Lowest level of a polyomino of 18 squares with attractive walls

· · · A B ·
· · · C D E
· · F G H ·
I J K L M N
O · P Q R ·

In the union of these 18 unit squares, a particle has the energy ∫|∇ψ|² + ∮αψ², so that ∂ψ/∂n + αψ = 0 on the boundary. Here α = −0.5 on every wall. Bound the lowest eigenvalue λ, in the continuum. Also bound s = ∫ψ² over the walls with α = −0.5, for the normalized ground state.

Bounds are rounded outwards (lower ones down, upper ones up). Gaps and the bounds on s come from the printed numbers.

A constant ψ gives λ ≤ (−0.5×26)/18 = −13/18. Along a straight run of squares, the energy per unit probability is at least the lowest level of an interval with the same length and end coefficients.

direction | runs | length | α at the ends | level ≥
along x | AB | 2 | −0.5, −0.5 | −0.596
along x | CDE, FGH, PQR | 3 | −0.5, −0.5 | −0.436
along x | IJKLMN | 6 | −0.5, −0.5 | −0.293
along x | O | 1 | −0.5, −0.5 | −1.090
along y | ACGLQ, BDHMR | 5 | −0.5, −0.5 | −0.318
along y | E, J, N | 1 | −0.5, −0.5 | −1.090
along y | FKP | 3 | −0.5, −0.5 | −0.436
along y | IO | 2 | −0.5, −0.5 | −0.596

No square's two runs are cheaper than O's, so slicing gives λ ≥ −1.686.

From above, try a piecewise bilinear ψ with these corner values:

 ·  ·  ·  1  0  0  ·
 ·  ·  ·  0  0  0  1
 ·  ·  2  1  0  0  1
15  8  3  1  0  0  1
13 10  3  1  1  1  1
19 20  2  1  1  1  ·

Summed over A to R, ∫|∇ψ|² = (4 + 0 + 4 + 0 + 6 + 16 + 6 + 0 + 166 + 226 + 24 + 4 + 6 + 4 + 406 + 16 + 0 + 0)/6 = 148 and ∫ψ² = (4 + 0 + 4 + 0 + 12 + 118 + 12 + 0 + 4840 + 1408 + 156 + 22 + 12 + 22 + 8848 + 118 + 36 + 36)/36 = 1304/3. The integral of ψ² is 3928/3 where α = −0.5. So λ ≤ −190/163 ≤ −1.165.

Hersch's method gives each shared edge its own number p, and adds p∫ψ² over that edge to the energy on one side and −p∫ψ² on the other, which changes nothing in total. Each square then separates into intervals with these Robin coefficients at their ends (α at walls), and λ is at least the lowest square's level. The table gives each interval's two coefficients and its ground state, with rounded constants and coordinates measured within the square, and adds up the exact levels, each rounded down.

square | x ends: ground state | y ends: ground state | level ≥
A | (−0.5, 0.07): cosh(0.735(1−x) + 0.096) | (−0.19, −0.5): cosh(0.873y − 0.22) | −0.540 − 0.762 = −1.302
B | (−0.07, −0.5): cosh(0.809x − 0.087) | (−0.06, −0.5): cosh(0.804y − 0.075) | −0.655 − 0.646 = −1.301
C | (−0.5, 0.44): cosh(0.534(1−x) + 1.2) | (−0.84, 0.19): cosh(1.01(1−y) + 0.19) | −0.286 − 1.017 = −1.303
D | (−0.44, −0.56): cosh(1.05x − 0.45) | (−0.23, 0.06): cosh(0.441(1−y) + 0.14) | −1.095 − 0.195 = −1.290
E | (0.56, −0.5): sinh(0.464x + 1.2) | (−0.5, −0.5): cosh(1.04y − 0.52) | −0.216 − 1.090 = −1.306
F | (−0.5, 1.31): sin(0.349(1−x) + 0.26) | (−0.75, −0.5): cosh(1.19(1−y) − 0.45) | 0.121 − 1.416 = −1.295
G | (−1.31, 0.52): cosh(1.39(1−x) + 0.39) | (−0.01, 0.84): cos(0.798y + 0.013) | −1.923 + 0.637 = −1.286
H | (−0.52, −0.5): cosh(1.06(1−x) − 0.52) | (−0.33, 0.23): cosh(0.426(1−y) + 0.60) | −1.114 − 0.182 = −1.296
I | (−0.5, 0.71): sinh(0.368(1−x) + 0.57) | (−0.56, −0.5): cosh(1.08(1−y) − 0.50) | −0.136 − 1.162 = −1.298
J | (−0.71, 1.55): sinh(0.452(1−x) + 0.30) | (−0.5, −0.5): cosh(1.04y − 0.52) | −0.205 − 1.090 = −1.295
K | (−1.55, 0.94): cosh(1.58(1−x) + 0.68) | (0.6, 0.75): cos(1.10y − 0.50) | −2.508 + 1.207 = −1.301
L | (−0.94, 0.51): cosh(1.02(1−x) + 0.55) | (−0.24, 0.01): cosh(0.501(1−y) + 0.020) | −1.051 − 0.252 = −1.303
M | (−0.51, −0.56): cosh(1.08x − 0.51) | (−0.34, 0.33): cosh(0.350(1−y) + 1.8) | −1.174 − 0.123 = −1.297
N | (0.56, −0.5): sinh(0.464x + 1.2) | (−0.5, −0.5): cosh(1.04y − 0.52) | −0.216 − 1.090 = −1.306
O | (−0.5, −0.5): cosh(1.04x − 0.52) | (−0.5, 0.56): sinh(0.464(1−y) + 1.2) | −1.090 − 0.216 = −1.306
P | (−0.5, 0.82): sinh(0.285(1−x) + 0.36) | (−0.5, −0.6): cosh(1.10y − 0.49) | −0.082 − 1.213 = −1.295
Q | (−0.82, 0.38): cosh(0.934(1−x) + 0.43) | (−0.5, 0.24): cosh(0.644(1−y) + 0.39) | −0.873 − 0.416 = −1.289
R | (−0.38, −0.5): cosh(0.976x − 0.41) | (−0.5, 0.34): cosh(0.590(1−y) + 0.66) | −0.954 − 0.349 = −1.303

Hence λ ≥ −1.306, set by E, N and O. Subdividing tightens this. Each row below uses the optimal p on its grid for the lower bound, and Rayleigh–Ritz with piecewise biquadratic functions for the upper one. Graded parts grow as 1:3:5:… from both ends.

parts per side | numbers p | functions | lower | upper | gap/(−upper) | time
1 | 23 | 99 | −1.302 | −1.275 | 2.1% | 10 ms
2 equal | 118 | 341 | −1.290 | −1.278 | 0.94% | 20 ms
4 graded | 524 | 1257 | −1.2835 | −1.2803 | 0.25% | 60 ms
8 graded | 2200 | 4817 | −1.28145 | −1.28060 | 0.066% | 0.2 s
16 graded | 9008 | 18849 | −1.28087 | −1.28065 | 0.017% | 1.1 s

If α = −0.5 is changed to β, the old ground state shows that the new level is at most −1.28065 + (β + 0.5)s.

β | lower | upper | hence
−0.75 | −2.2234 | −2.2228 | s ≤ 3.78
−0.55 | −1.4564 | −1.4559 | s ≤ 3.52
−0.45 | −1.1121 | −1.1117 | s ≥ 3.37
−0.25 | −0.50571 | −0.50551 | s ≥ 3.09

The best biquadratic trial state has s = 3.44, with 34.8% along the left of IO, 29.0% along the bottom of O, 20.1% along the right of O, 12.1% along the top of IJ and 4.0% along the other 16.